The third heavy-hole miniband of a Ge/SiGe superlattice with eight layers in 23.4 nm

At zero in-plane momentum, a heavy hole's envelope u(z) has H = −(d/dz) p (d/dz) + V, with p = (38.1/m) meV nm² for a relative mass m. These model layers repeat without end:

layer | material | d (nm) | V (meV) | m
1 | Si0.3Ge0.7 | 1.2 | 210 | 0.22
2 | Ge | 6 | 0 | 0.2
3 | Si0.3Ge0.7 | 1.5 | 210 | 0.22
4 | Ge | 5 | 0 | 0.2
5 | Si0.3Ge0.7 | 0.5 | 210 | 0.22
6 | Ge | 4 | 0 | 0.2
7 | Si0.3Ge0.7 | 1.2 | 210 | 0.22
8 | Ge | 4 | 0 | 0.2

Enclose miniband 3 for all Bloch vectors, in meV.

All bounds are rounded outwards (lower ones down, upper ones up). Widths, gaps and percentages come from the printed bounds.

A free (Neumann) cut lets u jump, so it can only lower the levels. A hard (Dirichlet) one forces u = 0, and can only raise them. Neither leaves any dependence on the Bloch vector. Cutting all eight interfaces leaves boxes with levels V + p(jπ/d)², from j = 0 if free and j = 1 if hard. Here p ≈ 173.18, 190.5, 173.18, 190.5, 173.18, 190.5, 173.18, 190.5 and pπ²/d² ≈ 1187, 52.2, 760, 75.2, 6837, 118, 1187, 118. Rounded outwards, the free levels start 0, 0, 0, 0 and the hard ones 53, 76, 118, 118.

Cutting through the middles of layers 1, 3, 5 and 7 leaves four wells.

between layers | lowest free levels ≥ | lowest hard levels ≤
1 and 3 | 22.3, 91.0 | 35.8, 142.9
3 and 5 | 21.7, 107.9 | 53.2, 212.7
5 and 7 | 26.7, 143.2 | 80.1
7 and 1 | 34.8 | 70.8, 283.2

Sorted, these put miniband 3 in [26.7, 70.8] and miniband 4 above 34.8, which doesn't separate them.

Each level is certified by a count. A layer's solution with end values u and w gives ⟨H − E⟩ = a(u² + w²) − 2buw, where q = √(|E − V|/p), a = pq cot qd and b = pq/sin qd (hyperbolic if E < V). Adding these forms gives an exact Schur complement, a cyclic matrix in which neighbouring interfaces couple by −b (the last by +b if u is antiperiodic). So the levels below E number Σ ⌊qd/π⌋, over layers with E > V, plus that matrix's negative pivots (Wittrick–Williams).

By Floquet theory the bottom of miniband 3 is the third periodic level. At E = 45, with p and q unrounded in the later columns:

layer | E − V | q | qd | a | b
1 | −165 | 0.9761 | 1.171 | 204.98 | 115.93
2 | 45 | 0.4860 | 2.916 | −403.71 | 414.19
3 | −165 | 0.9761 | 1.464 | 188.15 | 82.61
4 | 45 | 0.4860 | 2.430 | −107.40 | 141.80
5 | −165 | 0.9761 | 0.488 | 373.44 | 332.99
6 | 45 | 0.4860 | 1.944 | −36.26 | 99.44
7 | −165 | 0.9761 | 1.171 | 204.98 | 115.93
8 | 45 | 0.4860 | 1.944 | −36.26 | 99.44

From the interface before layer 1, the diagonal is 168.72, −198.73, −215.56, 80.75, 266.04, 337.18, 168.72, 168.72 and the corner entry −99.44. These rounded entries have pivots 169, −278, 401, 63.7, −49.5, 2576, 165, 0.52, of the same signs as the exact ones, so the count is 0 + 2 = 2 and the bottom is above 45.

The top of miniband 3 is the third antiperiodic level. At E = 47.8:

layer | E − V | q | qd | a | b
1 | −162.2 | 0.9678 | 1.161 | 204.03 | 116.34
2 | 47.8 | 0.5009 | 3.006 | −696.88 | 703.38
3 | −162.2 | 0.9678 | 1.452 | 187.05 | 83.05
4 | 47.8 | 0.5009 | 2.505 | −128.97 | 160.43
5 | −162.2 | 0.9678 | 0.484 | 372.98 | 333.21
6 | 47.8 | 0.5009 | 2.004 | −44.10 | 105.12
7 | −162.2 | 0.9678 | 1.161 | 204.03 | 116.34
8 | 47.8 | 0.5009 | 2.004 | −44.10 | 105.12

From the interface before layer 1, the diagonal is 159.93, −492.85, −509.83, 58.08, 244.01, 328.88, 159.93, 159.93 and the corner entry 105.12. These rounded entries have pivots 160, −577, 347, 38.2, −430, 587, 141, −1.3, of the same signs as the exact ones, so the count is 0 + 3 = 3 and the top is below 47.8.

Bisecting on the same count gives the levels for each choice of cut:

cut at | bottom ≥ | top ≤ | excess over the last row's width | time
every interface | 0 | 118 | 4303% | –
every barrier | 26.7 | 70.8 | 1546% | 0.3 s
middle of layer 1 only | 39.94 | 49.91 | 272% | 54 ms on average
middle of layer 2 only | 30.8 | 60.2 | 997% | –
middle of layer 3 only | 44.81 | 47.80 | 12% | –
middle of layer 4 only | 38.4 | 55.1 | 523% | –
middle of layer 5 only | 30.9 | 48.6 | 560% | –
middle of layer 6 only | 39.4 | 50.0 | 296% | –
middle of layer 7 only | 42.7 | 58.4 | 486% | –
middle of layer 8 only | 43.4 | 56.0 | 370% | –
no cut | 45.03 | 47.71 | – | 59 ms

The free cut in layer 5 loses about 14 at the bottom. Adding γu² just after it and subtracting γu² just before it changes nothing in the uncut crystal, but makes the bound 44.98 at γ = 1100, 45.03 at γ = 2100 and 45.01 at γ = 4300 meV nm. These γ are chosen from the uncut crystal's edge state, as about half, once and twice its p(du/dz)/u ≈ 2148 there.

With no cut, the bottom is also at most 45.04 and the top at least 47.70, so the width lies in [2.66, 2.68]. Miniband 2 ends in [29.94, 29.95], so the gap below lies in [15.08, 15.10]. Miniband 4 starts in [60.21, 60.22], so the gap above lies in [12.50, 12.52].